Carrying a lower bound's operators from one geometry to the next: one Al–H σ bond and one empty orbital of alane with the three bonds at Al in one plane

Alane (AlH₃, SMILES [AlH3]), with the three bonds at Al in one plane. Bond lengths in Å: Al–H4 1.55. We keep 2 electrons in 3 localized RHF/cc-pVDZ orbitals, and freeze the other 14. Filled in the mean field: 1 = σ(Al–H4). Empty: 2 = p(Al), 3 = σ*(Al–H4).

Let a_p and b_p remove an up and a down electron from orbital p, and E_pq = a_p†a_q + b_p†b_q. Then H = Σ h_pq E_pq + ½ Σ (pq|rs) (E_pq E_rs − δ_qr E_ps) is defined by these rounded integrals, with h_pq = h_qp and (pq|rs) = (qp|rs) = (rs|pq). Any others are set to zero. That can drop small repulsion integrals, apart from their mean field, which we add to h. With that and the rounding, this H is only a model of the active space. Energies are in millihartree.
h11 = −1040, h22 = −478, h33 = −410, h13 = 108
(11|11) = 556, (11|22) = 278, (11|33) = 451, (22|22) = 312, (22|33) = 280, (33|33) = 409
(12|12) = 19, (13|13) = 104, (23|23) = 23
(11|13) = −108, (22|13) = 25, (33|13) = −79
(12|23) = 19

E₀ is the lowest energy of this finite-basis H for 2 electrons with total spin 0. ⟨H⟩ is linear in the moments γ_pq = ⟨E_pq⟩ and Γ(pq|rs) = ⟨E_pq E_rs⟩ − δ_qr γ_ps, the spin-free one- and two-electron reduced density matrices (RDMs). As H is real, we can take the state to be real, with γ_pq = γ_qp and Γ(pq|rs) = Γ(rs|pq) = Γ(qp|sr). Minimizing ⟨H⟩ over all values of the moments that meet a chosen set of necessary conditions is a semidefinite program, and gives a lower bound (the variational 2-RDM method, or bootstrap).

Our operators are the excitations E_pq, the triplet excitations M_pq = √6 b_p†a_q, the singlet pairs S_pq = b_q a_p + b_p a_q, the triplet pairs T_pq = √6 a_q a_p, the hole pairs S† and T†, and c_p = √2 a_p and c†. The square roots only clear fractions. Averaging a state over all directions of its spin leaves γ and Γ unchanged, so we always do so, for trial states too. Then γ and Γ determine the averages of our operators' products. Normal ordering gives
⟨E_pq†E_rs⟩ = δ_pr γ_qs + Γ(qp|rs)
⟨M_pq†M_rs⟩ = 3δ_pr γ_qs − Γ(qp|rs) − 2Γ(qs|rp)

The N-representability conditions that we impose are:
- Sum rules, two for the number of electrons and one for the total spin: Σ γ_pp = 2, Σ_r Γ(pq|rr) = γ_pq and Σ_r Γ(pr|rq) = γ_pq.
- Box bounds: 0 ≤ γ_pp ≤ 2, 0 ≤ Γ(pp|qq) ≤ 4, and any other γ is within ±1 and Γ within ±2.
- ⟨A†A⟩ ≥ 0 for each single operator A above.
- The square O†O has ⟨O†O⟩ ≥ 0 for every real combination O of the operators in a chosen basis, so that their moment matrix ⟨A†B⟩ is positive semidefinite. It has a block for each type of operator, and the constant 1 counts as type E. Complete blocks give the P (S, T), Q (S†, T†) and G (E, M) conditions. With only two electrons, P alone would already be exact.

This H is small enough to diagonalize, so we do that first. To make a trial state, we take the main kets of the exact lowest state, and optimize and round their amplitudes. This trial state, which we don't normalize, gives an upper bound. In its kets, pq creates the singlet pair a_p†b_q† + a_q†b_p†, and pp creates a_p†b_p†.
ψ = 100|11⟩ − 9|33⟩ − 2|22⟩
Its energy is U ≈ −1533.945, and its correlation energy, counted from its first ket, is 9.9. The orbitals hold 1.98, 0.00 and 0.02 electrons. By the gap we mean U minus the lower bound, and by a gain or loss a rise or fall of the lower bound. We also solve with complete blocks beforehand, and use that bound and E₀ to judge our progress and decide when to stop.

We start with an empty basis. The bound is then −2558.

At each step we look for single operators or small groups that would rule out the current minimizer, and shortlist them, mainly by cheap estimates that use ψ. We try each candidate by solving again, and keep the one that raises the bound most per operator. Those that we show or work through are picked afterwards: the winner, and a sample that favours large gains and violations. Choices are made before rounding, and ties or very near ties are broken arbitrarily. Gains, losses and computed bounds follow from the rounded gaps, so a very small gain or loss shows as zero. Moments, matrix entries, weights and other diagnostics are each rounded from unrounded values, so they can disagree in the last digits, or show as zero when small. Numbers are computed in floating point unless they are called proved. Proved bounds are rounded outwards, and the windows between them come from the printed numbers, as do percentages. By the minimizer we mean the optimal moments, taken near their analytic centre if they aren't unique.

The dual solution is a certificate: it writes ⟨H⟩ as the bound plus nonnegative terms, such as weighted squares. A term's slack is its value in ψ, so the slacks add up to the gap and show where the bound, or ψ, falls short. In a tight certificate, an operator's square can therefore have a large weight only if the operator nearly annihilates ψ. A certificate's split into squares isn't unique, so squares that we quote in different places can come from different splits. In tables, O combines the new operators, and perhaps some already in the basis, so that its square has a negative average at the minimizer.

Step 1. The gap is 1024. We try 22 candidates, and show 7.
Terms with most slack, taking at most one from each block: 123(2 + Γ(12|23)) has 246; 123(2 + Γ(13|22)) has 246; 104(2 + Γ(13|13)) has 189.
The off-diagonal moments that lower the minimizer's energy most, relative to ψ, are Γ(11|13) = 2 (0.00 in ψ; coefficient −216 in ⟨H⟩, counting every term with this moment), γ13 = −1 (0.00 in ψ; coefficient 216 in ⟨H⟩) and Γ(13|13) = −2 (−0.18 in ψ; coefficient 104 in ⟨H⟩).
add | O | ⟨O†O⟩ | in ψ | gain
E12, E32 | E12 + E32 | −4.0 | <0.01 | 447
E13, E22 | E13 + E22 | −4.0 | 0.02 | 550
M11, M13 | M11 + M13 | −18 | <0.1 | 174
M11, M13, M22 | M13 + 0.8 M11 − 0.6 M22 | −22 | <0.1 | 666
S11, S22, S33 | S22 + S33 + 0.7 S11 | −17 | 1.4 | 282
S11†, S13†, S33† | S11† − 0.9 S13† + 0.4 S33† | −13 | 0.4 | 569
S12†, S23† | S12† + 0.7 S23† | −3.2 | 1.0 | 329
We keep E13 and E22. Since E13 takes an electron from the nearly empty σ*(Al–H4), it nearly annihilates ψ, and its square averages to only 0.016 there. The new certificate has E13 in the square of E13 + 0.8 E22, with weight 190.

Step 2. The gap is 474. We try 22 candidates, and show 8.
Terms with most slack: 104(2 + Γ(13|13)) has 189; 58(2 + Γ(13|33)) has 116.
(a) The minimizer has Γ(13|13) = −2 (−0.18 in ψ; coefficient 104 in ⟨H⟩), γ11 = 2, γ33 = 0 and Γ(13|31) = 0. For O = E13 + 0.6 E31,
⟨O†O⟩ = [γ33 + Γ(13|31)] + 0.36[γ11 + Γ(13|31)] + 1.2Γ(13|13) = 0.00 + 0.72 − 2.40 = −1.68, against 0.52 in ψ.
Adding E31 would constrain Γ(13|13), whose box-bound term has slack 189. It gains 191.
(b) The minimizer has Γ(23|23) = −2 (0.00 in ψ; coefficient 23 in ⟨H⟩) and Γ(12|32) = −2 (0.00 in ψ; coefficient 38 in ⟨H⟩). For A = M23, B = M12 and C = M32,
⟨A†A⟩ = 3γ33 − 2Γ(22|33) − Γ(23|32) = 0
⟨A†B⟩ = −3Γ(12|32) = 6, ⟨B†B⟩ = 3γ22 − 2Γ(11|22) − Γ(12|21) = 0
⟨A†C⟩ = −3Γ(23|23) = 6, ⟨B†C⟩ = −Γ(12|23) − 2Γ(13|22) = 0, ⟨C†C⟩ = 3γ22 − 2Γ(22|33) − Γ(23|32) = 0
So O = A − 0.7B − 0.7C has ⟨O†O⟩ = −17, against 0.1 in ψ.
Adding M12, M23 and M32 would constrain Γ(12|32) and Γ(23|23), whose box-bound terms have slack 76 + 46 = 122. They gain 122.
(c) The minimizer has Γ(11|13) = 1.46 (0.00 in ψ; coefficient −216 in ⟨H⟩), γ13 = −0.54 (0.00 in ψ; coefficient 216 in ⟨H⟩), Γ(11|11) = 2 and Γ(11|33) = 0. For O = M11 + M13,
⟨O†O⟩ = [3γ11 − 3Γ(11|11)] + [3γ33 − 2Γ(11|33) − Γ(13|31)] + 2[3γ13 − 3Γ(11|13)] = 0.00 + 0.00 − 12.00 = −12.00, against less than 0.1 in ψ.
Adding M11 and M13 gains 116.
Gains from other candidates: E31 and E33 → 304; M13 and M31 → 196; S11, S22 and S33 → 278; S11 and S33 → 196; S11† and S33† → 189.
We keep E31, which moves an electron from σ(Al–H4) to σ*(Al–H4). To see why E13 and E31 go together, note that E13|33⟩ = E31|11⟩. These kets have amplitudes −9 and 100 in ψ, so they cancel in E13 + 0.09 E31. Its square averages to 0 in ψ, against 0.016 for E13 alone. The new certificate has E31 in the square of E13 + 0.41 E22 + 0.17 E31, with weight 314, and its cross terms with E31 supply all of the coefficient 104 of Γ(13|13) in ⟨H⟩.

Steps 3 and 4, showing only what we keep:
step | gap | add | O | ⟨O†O⟩ | in ψ | gain
3 | 283.3 | E33 | E13 + E33 | −3.9 | 0.05 | 113.5
4 | 169.8 | S11, S13, S22, S33 | S22 + 0.7 S33 + 0.6 S13 + 0.4 S11 | −13 | 0.4 | 169.5

With 8 operators added, the gap is 0.315. We stop here, and accept this gap against the 0.035 that complete blocks would leave. We try removing each operator in turn, and drop E33, which adds little. The gap is then 0.320.

The sum-of-squares certificate for the conditions that we chose, rounded to rational numbers and verified in exact arithmetic, proves E₀ ≥ −1534.266. These are some of its main squares:
weight | operator | slack
231 | E13 + 0.6 E22 + 0.09 E31 | 0.138
165 | S33 + 0.09 S11 + 0.09 S13 + 0.03 S22 | 0.001
139 | S22 + 0.06 S13 + 0.03 S11 | 0.060
Note that S33|33⟩ = S11|11⟩. These kets have amplitudes −9 and 100 in ψ, so they cancel in S33 + 0.09 S11. Its square averages to 0 in ψ, against 0.032 for S33 alone.
Note that S22|22⟩ = S11|11⟩. These kets have amplitudes −2 and 100 in ψ, so they cancel in S22 + 0.02 S11. Its square averages to 0 in ψ, against 0.0016 for S22 alone.

With the trial state, we have proved −1534.266 ≤ E₀ ≤ −1533.945, a window of 0.321, or 3.2% of ψ's correlation energy. Our earlier diagonalization gave E₀ ≈ −1533.980, so the lower bound is off by 0.286 and the upper by 0.035.

The next geometry: one Al–H σ bond and one empty orbital of alane with the three bonds at Al each 8° out of plane. We number each geometry's orbitals to match the last as well as we can, by their names, integrals and mean-field density, and carry each operator over by those numbers. H now has these integrals:
h11 = −1037, h22 = −478, h33 = −411, h12 = 5, h13 = 108, h23 = −32
(11|11) = 555, (11|22) = 277, (11|33) = 451, (22|22) = 313, (22|33) = 280, (33|33) = 409
(12|12) = 19, (13|13) = 105, (23|23) = 23
(11|12) = −5, (11|13) = −108, (11|23) = 4, (22|12) = 2, (22|13) = 25, (22|23) = 2, (33|13) = −79, (33|23) = 4
(12|13) = 4, (12|23) = 18, (13|23) = 2

As before, we first diagonalize H, solve with complete blocks, and make a trial state:
ψ = 200|11⟩ − 19|33⟩ − 4|22⟩ − 2|23⟩
Its energy is U ≈ −1529.295, and its correlation energy, counted from its first ket, is 10.3. The orbitals hold 1.98, 0.00 and 0.02 electrons.

With the same 7 operators, the bound is −1675.5 and the gap is 146.2. This is what removing some of them would lose, for the last H and for this one:
operator | loss before | loss now
E13 | 184.4 | 183
E22 | 363 | 360
E31 | 3.74 | 3.8
S11 | 45.1 | 45.2
S13 | 191.8 | 188
S22 | 159.4 | 156
S33 | 127.5 | 127.8

Step 1. The gap is 146.2. We try 22 candidates, and show 6.
Terms with most slack: 56(1 − γ23) has 56; 14(2 − Γ(11|12)) has 28; 8.0(2 + Γ(12|13)) has 16.
Off the diagonal, the energy is lowered most by γ23 = 1 (0.00 in ψ; coefficient −64 in ⟨H⟩), Γ(11|12) = 2 (0.00 in ψ; coefficient −10 in ⟨H⟩) and Γ(11|23) = −2 (0.00 in ψ; coefficient 8 in ⟨H⟩).
add | O | ⟨O†O⟩ | in ψ | gain
E23 | E22 − E23 | −6.0 | 0.01 | 49.4
M11, M12, M31 | M12 + 0.9 M11 − 0.4 M31 | −20 | 0.9 | 57.4
M12, M13 | M12 − M13 | −18 | <0.1 | 23.9
S12 | S12 + S13 | −8.0 | 0 | 51.5
S23 | S22 − S23 | −8.0 | <0.01 | 61.9
S11†, S12†, S13† | S12† − 0.8 S11† + 0.6 S13† | −16 | <0.1 | 61.8
We keep S23, which takes a singlet pair from p(Al) and σ*(Al–H4). Note that S23|23⟩ = S11|11⟩. These kets have amplitudes −2 and 200 in ψ, so they cancel in S23 + 0.01 S11. Its square averages to 0 in ψ, against 0.00040 for S23 alone. The new certificate has S23 in the square of S23 + 0.006 S11 + …, with weight 316, and its cross terms with S23 supply all of the coefficient 8 of Γ(12|13) in ⟨H⟩.

Step 2. The gap is 84.3. We try 22 candidates, and show 9.
Terms with most slack: 48(1 − γ23) has 48; 14(2 + Γ(12|22)) has 28.
Off the diagonal, the energy is lowered most by γ23 = 1 (0.00 in ψ; coefficient −64 in ⟨H⟩), Γ(11|12) = 1.46 (0.00 in ψ; coefficient −10 in ⟨H⟩), Γ(11|13) = 0.04 (0.00 in ψ; coefficient −216 in ⟨H⟩) and Γ(12|22) = −2 (0.00 in ψ; coefficient 4 in ⟨H⟩).
add | O | ⟨O†O⟩ | in ψ | gain
E12 | E12 + E22 | −4.0 | <0.01 | 75.8
E21 | E22 + 0.7 E21 | −2.6 | 1.0 | 13.4
M11, M12 | M11 + M12 | −12 | <0.1 | 28.0
M11, M12, M22 | M12 + 0.7 M11 − 0.7 M22 | −17 | <0.1 | 28.0
M12, M22 | M12 − M22 | −12 | <0.1 | 28.0
M32, M33 | M32 − M33 | −6.0 | <0.01 | 47.9
S12 | S12 + S22 | −8.0 | <0.01 | 84.2
S12†, S33† | S12† + 0.6 S33† | −3.4 | 1.4 | 7.5
c2, c3 | c2 − c3 | −2.0 | 0.01 | 47.7
We keep S12, which takes a singlet pair from σ(Al–H4) and p(Al). Since S12 takes an electron from the nearly empty p(Al), it nearly annihilates ψ, and its square averages to about 0 there. The new certificate has S12 in the square of S12 + 0.49 S23 − 0.08 S13 + 0.006 S33 + …, with weight 155, and its cross terms with S12 supply all of the coefficient 4 of Γ(13|23) in ⟨H⟩.

With 2 operators added, the gap is 0.060. We stop here, and accept this gap against the 0.060 that complete blocks would leave. We try removing each operator in turn, and drop E13, E22 and E31, which add little. The gap is then 0.060.

The sum-of-squares certificate for the conditions that we chose, rounded to rational numbers and verified in exact arithmetic, proves E₀ ≥ −1529.356. These are some of its main squares:
weight | operator | slack
472 | S23 + 0.16 S12 − 0.03 S22 − 0.03 S33 + … | 0.010
319 | S13 + 0.05 S33 − 0.04 S12 + 0.03 S22 | 0.031
278 | S33 + 0.09 S11 + … | 0.001
Note that S33|33⟩ = S11|11⟩. These kets have amplitudes −19 and 200 in ψ, so they cancel in S33 + 0.095 S11. Its square averages to 0 in ψ, against 0.036 for S33 alone.

With the trial state, we have proved −1529.356 ≤ E₀ ≤ −1529.295, a window of 0.061, or 0.59% of ψ's correlation energy. Our earlier diagonalization gave E₀ ≈ −1529.355, so the lower bound is off by 0.001 and the upper by 0.060.

The next geometry: one Al–H σ bond and one empty orbital of alane with the three bonds at Al each 32° out of plane. H now has these integrals:
h11 = −997, h22 = −471, h33 = −406, h12 = 18, h13 = 106, h23 = −123
(11|11) = 543, (11|22) = 270, (11|33) = 454, (22|22) = 329, (22|33) = 277, (33|33) = 420
(12|12) = 18, (13|13) = 112, (23|23) = 21
(11|12) = −18, (11|13) = −106, (11|23) = 11, (22|12) = 10, (22|13) = 25, (22|23) = 8, (33|12) = −5, (33|13) = −81, (33|23) = 11
(12|13) = 15, (12|23) = 14, (13|23) = 8

As before, we first diagonalize H, solve with complete blocks, and make a trial state:
ψ = 200|11⟩ − 23|33⟩ − 8|23⟩ + 6|12⟩ − 6|22⟩ + 2|13⟩
Its energy is U ≈ −1465.457, and its correlation energy, counted from its first ket, is 14.5. The orbitals hold 1.96, 0.01 and 0.03 electrons.

With the same 6 operators, the bound is −1465.465 and the gap is 0.008. This is what removing some of them would lose, for the last H and for this one:
operator | loss before | loss now
S11 | 253.6 | 306
S12 | 444 | 680
S13 | 250.3 | 395
S22 | 230.0 | 425
S23 | 455 | 681
S33 | 371 | 561

We add nothing here, and accept this gap against the 0.008 that complete blocks would leave. We try removing each operator in turn, but drop none.

The sum-of-squares certificate for the conditions that we chose, rounded to rational numbers and verified in exact arithmetic, proves E₀ ≥ −1465.466. These are some of its main squares:
weight | operator | slack
443 | S23 + 0.16 S12 − 0.13 S22 − 0.13 S33 + … | 0.0004
314 | S13 − 0.16 S12 + 0.04 S33 + 0.03 S22 | 0.002
261 | S33 + 0.11 S11 + 0.06 S12 + … | 0.004
205 | S22 + 0.12 S12 + 0.03 S11 | 0.002

With the trial state, we have proved −1465.466 ≤ E₀ ≤ −1465.457, a window of 0.009, or 0.062% of ψ's correlation energy. Our earlier diagonalization gave E₀ ≈ −1465.465, so the lower bound is off by 0.001 and the upper by 0.008.

Here is a summary, with the gap that each H has if we give it the final basis, or complete blocks:
angle out of plane at Al in degrees | gap at first | added | dropped | kept | gap then | with the final basis | with complete blocks
0 | 1024 | 8 | 1 | 7 | 0.320 | 0.035 | 0.035
8 | 146.2 | 2 | 3 | 6 | 0.060 | 0.060 | 0.060
32 | 0.008 | 0 | 0 | 6 | 0.008 | 0.008 | 0.008